Temple and Lehmann bounds for a potential that changes its power in the s wave

In the continuum in three dimensions, H = −∇² + V(r) (ħ = 1, mass ½), with V(r) = 30r²/√(1 + r²). Bound the lowest level E with ℓ = 0, using N-term polynomials in r times r e^(−2.5r) or in r² times r e^(−2.5r²) as reduced radial functions. Errors are relative to the kinetic energy.

Bounds are rounded outwards (lower ones down, upper ones up), and Temple's parameter ρ is rounded down. Errors and the gap come from the printed numbers; errors marked "under" are worst cases, rounded up.

Temple's bound, E ≥ ⟨H⟩ − σ²/(ρ − ⟨H⟩) with σ² = ⟨H²⟩ − ⟨H⟩², follows from (H − E)(H − ρ) ≥ 0. It needs a ρ above ⟨H⟩ and no higher than the rest of this sector's spectrum. Interval arithmetic shows V ≥ 67.295 − 0.00392931/sinh²(0.63r) − 66.976875 sech²(0.63r). That Pöschl–Teller potential, a constant plus α²s(s − 1)/sinh²(αr) − α²b(b + 1) sech²(αr) with α = 0.63, s = 0.99 and b = 12.5, adds −α²(b − s − 2n)² to that constant for n nodes. It therefore has its second level at 67.295 − (0.63·9.51)² ≈ 31.40, so take ρ = 31.3. For reference, node counting gives 14.88950245 < E < 14.88950246, with a kinetic energy near 6.80. The tables give the N-term Ritz upper bound, that state's variance and Temple bound, and Lehmann's lower bound. Brackets give errors from the middle of the node count's interval.

For u = r e^(−2.5r), Hu/u = 5/r − 6.25 + 30r²/√(1 + r²). ⟨1/r⟩ = 5/2 = 2.5 and ⟨r²/√(1 + r²)⟩ ≈ 0.346232, so ⟨H⟩ ≈ 16.6370. The square is 25/r² − 62.5/r + 39.0625 + 300r/√(1 + r²) − 375r²/√(1 + r²) + 900r⁴/(1 + r²), so ⟨H²⟩ ≈ 312.50 − 156.25 + 39.06 + 141.57 − 129.84 + 198.97 ≈ 406.0 and σ² ≈ 129.2. Temple subtracts 129.2/14.66 ≈ 8.813.
With u normalized and ru added, the matrices of 1, H and H² are S ≈ [[1, 0.6], [0.6, 0.48]], H ≈ [[16.637, 10.7573], [10.7573, 11.4459]] and G ≈ [[406.014, 204.925], [204.925, 356.205]]. From the unrounded entries, Ritz's equation is λ² − 54.3573λ + 622.546 ≈ 0. Lehmann's bound, the best Temple bound in the span, is the root below ρ of det(G − ρH − λ(H − ρS)), here λ² − 140.688λ + 1439.78 ≈ 0.
N | Ritz | its σ² | its Temple bound | Lehmann
1 | 16.64 (26%) | 129.2 | 7.82 (104%) | 7.82 (104%)
2 | 16.41 (22%) | 179 | 4.3 (156%) | 11.11 (56%)
3 | 15.57 (10%) | 45.5 | 12.67 (33%) | 14.42 (6.9%)
4 | 15.01 (1.8%) | 10.3 | 14.37 (7.6%) | 14.69 (2.9%)
6 | 14.939 (0.73%) | 14.0 | 14.08 (12%) | 14.819 (1.0%)
8 | 14.8939 (0.065%) | 0.472 | 14.865 (0.36%) | 14.8795 (0.15%)
At N = 8 (1.7 s), the Ritz state's innermost 1% of probability carries 12% of σ², and its outermost 1% carries 68%.

For u = r e^(−2.5r²), Hu/u = 15 − 25r² + 30r²/√(1 + r²). ⟨r²⟩ = 0.3 and ⟨r²/√(1 + r²)⟩ ≈ 0.2485863, so ⟨H⟩ ≈ 14.95759. The square is 225 − 750r² + 625r⁴ + 900r²/√(1 + r²) − 1500r⁴/√(1 + r²) + 900r⁴/(1 + r²), so ⟨H²⟩ ≈ 225.00000 − 225.00000 + 93.75000 + 223.72765 − 175.44188 + 82.93370 ≈ 224.96947 and σ² ≈ 1.2400. Temple subtracts 1.2400/16.342 ≈ 0.07588.
Adding r²u gives S ≈ [[1, 0.3], [0.3, 0.15]], H ≈ [[14.9576, 4.25884], [4.25884, 3.15026]] and G ≈ [[224.969, 57.1247], [57.1247, 77.6016]]. From the unrounded entries, Ritz's equation is λ² − 47.30991λ + 483.0430 ≈ 0. Lehmann's is λ² − 57.97838λ + 641.3832 ≈ 0.
N | Ritz | its σ² | its Temple bound | Lehmann
1 | 14.9576 (1.0%) | 1.24 | 14.8817 (0.11%) | 14.8817 (0.11%)
2 | 14.908 (0.27%) | 0.596 | 14.871 (0.27%) | 14.8828 (0.099%)
3 | 14.889714 (0.0031%) | 0.00934 | 14.88914 (0.0053%) | 14.88929 (0.0031%)
4 | 14.889591 (0.0013%) | 0.00551 | 14.88925 (0.0037%) | 14.88930 (0.0030%)
6 | 14.88950325 (0.000012%) | 0.0000761 | 14.8894986 (0.000057%) | 14.8894989 (0.000052%)
8 | 14.889502466 (under 3×10⁻⁷%) | 1.90×10⁻⁶ | 14.88950235 (1.5×10⁻⁶%) | 14.889502356 (1.5×10⁻⁶%)
At N = 8 (1.8 s), the Ritz state's innermost 1% of probability carries 7% of σ², and its outermost 1% carries 39%. The node count's ρ = 31.5 would take Lehmann's bound to 14.889502358 (1.4×10⁻⁶%).

With ρ = 31.3, the tables give at best 14.889502356 ≤ E ≤ 14.889502466, a gap of 1.6×10⁻⁶%.